Classical spins with compass and off-diagonal terms on the NbO net, with J₁, K₁ and Γ₂

The infinite NbO net consists of the integer points (x, y, z) with one or two odd coordinates, with metric R² = x² + y² + z². Each site has a classical unit vector S in three dimensions, and each pair of class 1 has the energy J₁ S·S′ + K₁(n·S)(n·S′) and each pair of class 2 has the energy −Γ₂ n_αn_β(S_αS′_β + S_βS′_α). For the separation (x, y, z) from S to S′, n is the shortest integer vector along it, and α, β are the axes on which n is not zero.

class | R² | example | pairs per site
1 | 1 | (1,0,0) to (1,1,0) | 2
2 | 2 | (1,0,0) to (0,1,0) | 4

Bound the ground-state energy per site, E₀, for (J₁, K₁, Γ₂) = (−5, 2, −3), (2, 1, −2), (3, 3, 2) and (−4, 3, −2).

Decimal bounds are rounded outwards (lower ones down, upper ones up). Gaps come from the printed bounds.

The Luttinger–Tisza method relaxes |S| = 1 on every site to ⟨|S|²⟩ = 1 on average. The energy is then a quadratic form in Fourier modes, so E₀ ≥ min λ(k), where λ is the lowest eigenvalue of Λ = ½ Σ M e^(ik·r), summed over the separations r from one sublattice to another, with M the matrix of a bond S·MS′. Here k·r = ux + vy + wz, and the sublattices are those of (0,0,1), (0,1,0) and (1,0,0). The nonzero upper entries are
Λ(1x,2x) = J₁ cos u + K₁ cos u
Λ(1x,3x) = Λ(1z,3z) = J₁ cos v
Λ(1x,3z) = Λ(1z,3x) = 2Γ₂ sin u sin w
Λ(1y,2y) = Λ(1z,2z) = J₁ cos u
Λ(1y,2z) = Λ(1z,2y) = 2Γ₂ sin v sin w
Λ(1y,3y) = J₁ cos v + K₁ cos v
Λ(2x,3x) = Λ(2y,3y) = J₁ cos w
Λ(2x,3y) = Λ(2y,3x) = 2Γ₂ sin u sin v
Λ(2z,3z) = J₁ cos w + K₁ cos w

Symmetric points of the zone, with some exact eigenvalues, are:
k₁ = (0°, 0°, 0°): −J₁ − K₁ (×3), and six more
k₂ = (180°, 0°, 0°): J₁ + K₁ (×3), and six more
k₃ = (90°, 90°, 0°): −J₁ − 2Γ₂, −J₁ − K₁, J₁ − 2Γ₂, 0 (×3), 2Γ₂ − J₁, J₁ + K₁, J₁ + 2Γ₂
k₄ = (90°, 90°, 90°): −2Γ₂ (×5), 2Γ₂ (×3), 4Γ₂

For (−5, 2, −3), the largest singular value of M is 5 in class 1 and 3 in class 2, so term by term E₀ ≥ −2·5 − 4·3 = −22.
In floating point, λ = −8.7284, −5.7284, −11, −12 at the symmetric points. The least found is −12, at k₄. A grid of N steps along each reciprocal period misses at most B(2π/N)²/8, where B sums bounds on Λ's second derivatives in those phases. With B = 69/4, the grids N = 8, 64, 8192 (refined only where needed, in interval arithmetic) each have the least λ = −12, and so prove E₀ ≥ −13.4, −12.021, −12.0001, in 2 s.
Noncoplanar spins with periods (2,2,0), (2,0,2), (0,2,2), pointing along [1,0,0] at (1,0,0), (2,1,1); [0,1,0] at (0,1,0), (3,0,1); [0,0,1] at (0,0,1), (3,1,0); [0,0,−1] at (1,1,0), (2,0,1); [0,−1,0] at (1,0,1), (2,1,0); [−1,0,0] at (0,1,1), (3,0,0), have energies per site, coupling by coupling, of (0, 0, −12) and E = −12. So −12.0001 ≤ E₀ ≤ −12. Relative to the size of the upper bound, the gaps were 83% (terms) and 0.00083% (Luttinger–Tisza, all from the grid and rounding).

For (2, 1, −2), the largest singular value of M is 3 in class 1 and 2 in class 2, so term by term E₀ ≥ −2·3 − 4·2 = −14.
Here λ = −3, −4.7016, −6, −8 at the symmetric points. The least found is −8, at k₄. With B = 21/2, the grids N = 8, 64, 8192 each have the least λ = −8, and so prove E₀ ≥ −8.81, −8.013, −8.0001, in 1 s.
Noncoplanar spins with periods (2,2,0), (2,0,2), (0,2,2), pointing along [1,0,0] at (1,0,0), (2,1,1); [0,1,0] at (0,1,0), (3,0,1); [0,0,1] at (0,0,1), (3,1,0); [0,0,−1] at (1,1,0), (2,0,1); [0,−1,0] at (1,0,1), (2,1,0); [−1,0,0] at (0,1,1), (3,0,0), have energies (0, 0, −8) and E = −8. So −8.0001 ≤ E₀ ≤ −8. The gaps were 75% (terms) and 0.0013% (Luttinger–Tisza, all from the grid and rounding).

For (3, 3, 2), the largest singular value of M is 6 in class 1 and 2 in class 2, so term by term E₀ ≥ −2·6 − 4·2 = −20.
Here λ = −6, −8.1962, −7, −4 at the symmetric points. The least found is −8.1962, at k₂. With B = 45/4, the grids N = 8, 64, 8192 each have the least λ = −8.19615, and so prove E₀ ≥ −9.07, −8.210, −8.1962, in 1 s.
Noncoplanar spins, optimized in the 6-site cell with periods (2,0,0), (0,2,0), (0,0,2) (directions not listed), have energies (−5.8296, −2.3665, 0) and E ≤ −8.1961. So −8.1962 ≤ E₀ ≤ −8.1961. The gaps were 144% (terms) and 0.0012% (Luttinger–Tisza, all from the grid and rounding).

For (−4, 3, −2), the largest singular value of M is 4 in class 1 and 2 in class 2, so term by term E₀ ≥ −2·4 − 4·2 = −16.
Here λ = −6.1789, −5.1789, −8, −8 at the symmetric points. The least found is −8.0031, at k = (79.3°, 79.3°, 79.3°). With B = 12, the grids N = 8, 64, 128 have the least λ = −8, −8.00306, −8.00306, and so prove E₀ ≥ −8.93, −8.018, −8.0067, in 10 s.
Noncoplanar spins with periods (2,2,0), (2,0,2), (0,2,2), pointing along [−1,0,0] at (1,0,0), (0,1,1); [0,−1,0] at (0,1,0), (1,0,1); [0,0,−1] at (0,0,1), (1,1,0); [1,0,0] at (3,0,0), (2,1,1); [0,1,0] at (2,1,0), (3,0,1); [0,0,1] at (2,0,1), (3,1,0), have energies (0, 0, −8) and E = −8. So −8.0067 ≤ E₀ ≤ −8. The gaps were 100% (terms) and 0.084% (Luttinger–Tisza, mostly from the grid).